Borromean windows of AABC and its parts, in soft-core wells

Particles move in the three-dimensional continuum at zero total momentum, with H = Σkᵢpᵢ² + gΣxᵢⱼ v(rᵢⱼ), p = −i∇ and v(r) = exp(−(r/0.5)²) − exp(−r²). Here k = ħ²/2m is 1 for A, 1 for B and 1/2 for C, and x is 0 for AA, 1 for AB, 0.52 for AC and 0.75 for BC. Like particles are bosons. For AAB, AAC, ABC and AABC, numbered as written, bound the critical g above which H has negative spectrum. Which can be bound while none of their parts is?

Bounds are rounded outwards (lower ones down, upper ones up), which can only narrow a proved window. The table's ratios come from the printed bounds, and are also rounded outwards.

Counting nodes at zero energy shows that p² + gv first binds at g₀ ∈ [3.3324, 3.3325]. So a pair binds at g₀(kᵢ + kⱼ)/x, which is in [6.664, 6.665] for AB, [9.612, 9.613] for AC and [6.664, 6.665] for BC.
If the kinetic energy T is at least Σaᵢⱼpᵢⱼ², with each pᵢⱼ conjugate to rᵢⱼ, then H ≥ 0 for g ≤ g₀ min(a/x). The naive shares (kᵢ + kⱼ)/(number of bodies − 1) drop each pair's overall motion, and Hall and Post's (kᵢ + kⱼ)(mᵢ + mⱼ)/Σm do not. Better still, take a simplex with squared edges Dᵢⱼ, put (Dⱼₗ − Dᵢₗ)/2Dᵢⱼ of each spectator's pₗ into pᵢⱼ, match T whenever pᵢ = −pⱼ and the rest vanish, and tune D until a is nearly proportional to x. Shares and their equations are exact rationals, used unrounded, and decimals of a/x are rounded down. In the other direction, a trial state has negative energy above g = ⟨T⟩/⟨−Σxv⟩.

AAB. For AB, the naive a/x = 1 gives 3.332, and Hall and Post's 4/3 gives 4.443. Edges D₁₂ = 38 and D₁₃ = 26 give p₁₂ = (p₁ − p₂)/2 and p₁₃ = (p₁ − p₃)/2 − (3/13)p₂. Matching needs
a₁₂ + (361/338) a₁₃ = 2
(1/4) a₁₂ + (725/676) a₁₃ = 2
so T = (4/363) p₁₂² + (676/363) (p₁₃² + p₂₃²). Now a/x ≥ 1.862, and nothing binds up to 6.204. A Gaussian with ⟨r²⟩ ≈ (5.38, 3.67) has ⟨T⟩ ≤ 2.286 and ⟨Σxv⟩ ≤ −0.2557, so its energy is negative from g = 8.941.

AAC. For AC, the naive a/x = 1.442 gives 4.805, and Hall and Post's 2.163 gives 7.207. Edges D₁₂ = 43 and D₁₃ = 26 give p₁₂ = (p₁ − p₂)/2 and p₁₃ = (p₁ − p₃)/2 − (17/52)p₂. Matching needs
a₁₂ + 1.3676 a₁₃ ≈ 2
(1/4) a₁₂ + 1.0300 a₁₃ ≈ 1.5
so T ≈ 0.01236 p₁₂² + 1.453 (p₁₃² + p₂₃²). Now a/x ≥ 2.794, and nothing binds up to 9.310. A Gaussian with ⟨r²⟩ ≈ (6.09, 3.67) has ⟨T⟩ ≤ 1.785 and ⟨Σxv⟩ ≤ −0.1330, so its energy is negative from g = 13.422.

ABC. For AB, AC and BC, the naive a/x = (1, 1.442, 1) gives 3.332, and Hall and Post's (1, 2.163, 3/2) gives 3.332. Edges D₁₂ = 51, D₁₃ = 50 and D₂₃ = 43 give p₁₂ = (p₁ − p₂)/2 − (7/102)p₃, p₁₃ = (p₁ − p₃)/2 − (2/25)p₂ and p₂₃ = (p₂ − p₃)/2 − (1/86)p₁. Matching needs
a₁₂ + 0.3364 a₁₃ + 0.2618 a₂₃ ≈ 2
0.3233 a₁₂ + a₁₃ + 0.2385 a₂₃ ≈ 1.5
0.1861 a₁₂ + 0.1764 a₁₃ + a₂₃ ≈ 1.5
so T ≈ 1.455 p₁₂² + 0.7687 p₁₃² + 1.094 p₂₃². Now a/x ≥ (1.455, 1.478, 1.458), and nothing binds up to 4.848. A Gaussian with ⟨r²⟩ ≈ (3.86, 3.84, 3.39) has ⟨T⟩ ≤ 2.026 and ⟨Σxv⟩ ≤ −0.2892, so its energy is negative from g = 7.006.

AABC. For AB, AC and BC, the naive a/x = (2/3, 25/26, 2/3) gives 2.221, and Hall and Post's (4/5, 45/26, 6/5) gives 2.665. Edges D₁₂ = 88, D₁₃ = 63, D₁₄ = 61 and D₃₄ = 44 give p₁₂ = (p₁ − p₂)/2, p₁₃ = (p₁ − p₃)/2 − (25/126)p₂ − (17/126)p₄, p₁₄ = (p₁ − p₄)/2 − (27/122)p₂ − (19/122)p₃ and p₃₄ = (p₃ − p₄)/2 − (1/44)(p₁ + p₂). Matching needs
a₁₂ + 0.9756 a₁₃ + 1.0406 a₁₄ ≈ 2
(1/4) a₁₂ + 1.0910 a₁₃ + 0.4343 a₁₄ + 0.2732 a₃₄ ≈ 2
(1/4) a₁₂ + 0.4072 a₁₃ + 1.0777 a₁₄ + 0.2278 a₃₄ ≈ 1.5
0.2666 a₁₃ + 0.2370 a₁₄ + a₃₄ ≈ 1.5
so T ≈ 0.006984 p₁₂² + 1.311 (p₁₃² + p₂₃²) + 0.6861 (p₁₄² + p₂₄²) + 0.9879 p₃₄². Now a/x ≥ (1.311, 1.319, 1.317), and nothing binds up to 4.368. A Gaussian with ⟨r²⟩ ≈ (5.50, 3.97, 3.90, 2.99) has ⟨T⟩ ≤ 3.026 and ⟨Σxv⟩ ≤ −0.4784, so its energy is negative from g = 6.326.

Sums of correlated Gaussians (their number and time in brackets) give upper bounds. The last column is the critical g relative to the g at which one of the cluster's pairs first binds, so it is at most 1.
cluster | critical g ≥ | ≤, small basis | ≤, large basis | ratio
AAB | 6.204 | 6.685 (8, 0.09 s) | 6.617 (32, 0.6 s) | [0.930, 0.993]
AAC | 9.310 | 9.750 (8, 0.08 s) | 9.612 (32, 0.6 s) | [0.968, 1.000]
ABC | 4.848 | 5.833 (8, 0.1 s) | 5.762 (32, 0.4 s) | [0.727, 0.865]
AABC | 4.368 | 5.394 (10, 0.1 s) | 5.358 (48, 3.5 s) | [0.655, 0.805]
AAB is bound with no bound part for 6.617 < g ≤ 6.664. For AAC no window below the pair's 9.612 is proved. ABC is bound with no bound part for 5.762 < g ≤ 6.664. AABC has negative spectrum before any pair does, but ABC is only excluded up to 4.848, so which of them binds first is undecided.